Two strictly correlated electrons in a Gaussian dot with a dome-shaped core

In the continuous plane, two electrons have a density ρ that is the sum of a part ∝ (1 − r²/4)^(3/2) for r < 2, holding 1, and a part ∝ exp(−r²/9), holding 1. Pairs at distance d repel with w = exp(−d/5)/d. V is the least mean repulsion of any plan, a joint distribution of the two positions with density ρ.

Bounds on the repulsion are rounded outwards (lower ones down, upper ones up). Gaps come from the printed numbers.

The distance is at most r₁ + r₂, with equality on opposite sides of the centre. Its mean is therefore at most ∫rρ ≈ 1·0.9817 + 1·2.659 ≈ 3.641, and as w is falling and convex, V ≥ w(∫rρ) ≥ 0.132. Convexity also makes it best to match small radii with large ones, since swapping partners brings two distances closer together whenever one pair has both larger radii. With N(r) the mean number within r, the optimal plan has N(r₁) = t and N(r₂) = 2 − t, for t uniform in (0, 1). The two radii meet at r = 1.39.

To bound its energy, cut t into K equal slices. Since w is convex, a pair's mean repulsion in a slice is at least w at its mean distance (Jensen), and at most the chord of w there, drawn across all distances that the positions' ranges allow (w at the least, if they are unbounded). For K = 5, with the chords from unrounded radii:
t | inner radius | outer radius | mean distance | repulsion ≥ | ≤
0 to 0.2 | 0 to 0.534 | 3.81 to ∞ | 0.3525 + 4.774 | 0.0699 | 0.1228
0.2 to 0.4 | 0.534 to 0.776 | 2.87 to 3.81 | 0.66030 + 3.3071 | 0.1139 | 0.1194
0.4 to 0.6 | 0.776 to 0.982 | 2.14 to 2.87 | 0.8808 + 2.501 | 0.1503 | 0.1559
0.6 to 0.8 | 0.982 to 1.18 | 1.64 to 2.14 | 1.081 + 1.854 | 0.1894 | 0.1941
0.8 to 1 | 1.18 to 1.39 | 1.39 to 1.64 | 1.2824 + 1.5100 | 0.2048 | 0.2073

Averaging over the slices, with the last upper bound standing for V in gap/V:
K | V ≥ | V ≤ | gap/V | time
1 | 0.132 | 0.546 | 282% | <0.01 s
2 | 0.142 | 0.228 | 59% | <0.01 s
5 | 0.14566 | 0.15990 | 9.7% | 0.01 s
20 | 0.14652 | 0.14786 | 0.91% | 0.04 s
100 | 0.146611 | 0.146725 | 0.078% | 0.2 s
500 | 0.1466193 | 0.1466312 | 0.0081% | 0.8 s

The dual certificate is the Kantorovich potential u, with u′(r) = w′(r + f), where f is the partner's radius, and u(∞) = 0. Then u(r₁) + u(r₂) − w(d) is greatest on the plan, where it equals 0.376, so V = ∫ρu − 0.376. Uncertified values:
r | N(r) | f | w(r + f) | u(r) | u(f)
0.12 | 0.011 | 6.40 | 0.042 | 0.375 | 0.043
0.26 | 0.049 | 5.21 | 0.061 | 0.372 | 0.065
0.46 | 0.150 | 4.13 | 0.087 | 0.366 | 0.097
0.66 | 0.298 | 3.30 | 0.114 | 0.358 | 0.133
0.83 | 0.450 | 2.68 | 0.141 | 0.348 | 0.170
0.98 | 0.598 | 2.15 | 0.171 | 0.336 | 0.211
1.1 | 0.719 | 1.79 | 0.194 | 0.324 | 0.247
1.3 | 0.918 | 1.48 | 0.206 | 0.302 | 0.280
1.4 | 1.010 | 1.378 | 0.207 | 0.290 | 0.293
1.8 | 1.287 | 1.09 | 0.194 | 0.245 | 0.325
2.9 | 1.607 | 0.769 | 0.131 | 0.156 | 0.352
4.1 | 1.846 | 0.467 | 0.088 | 0.098 | 0.366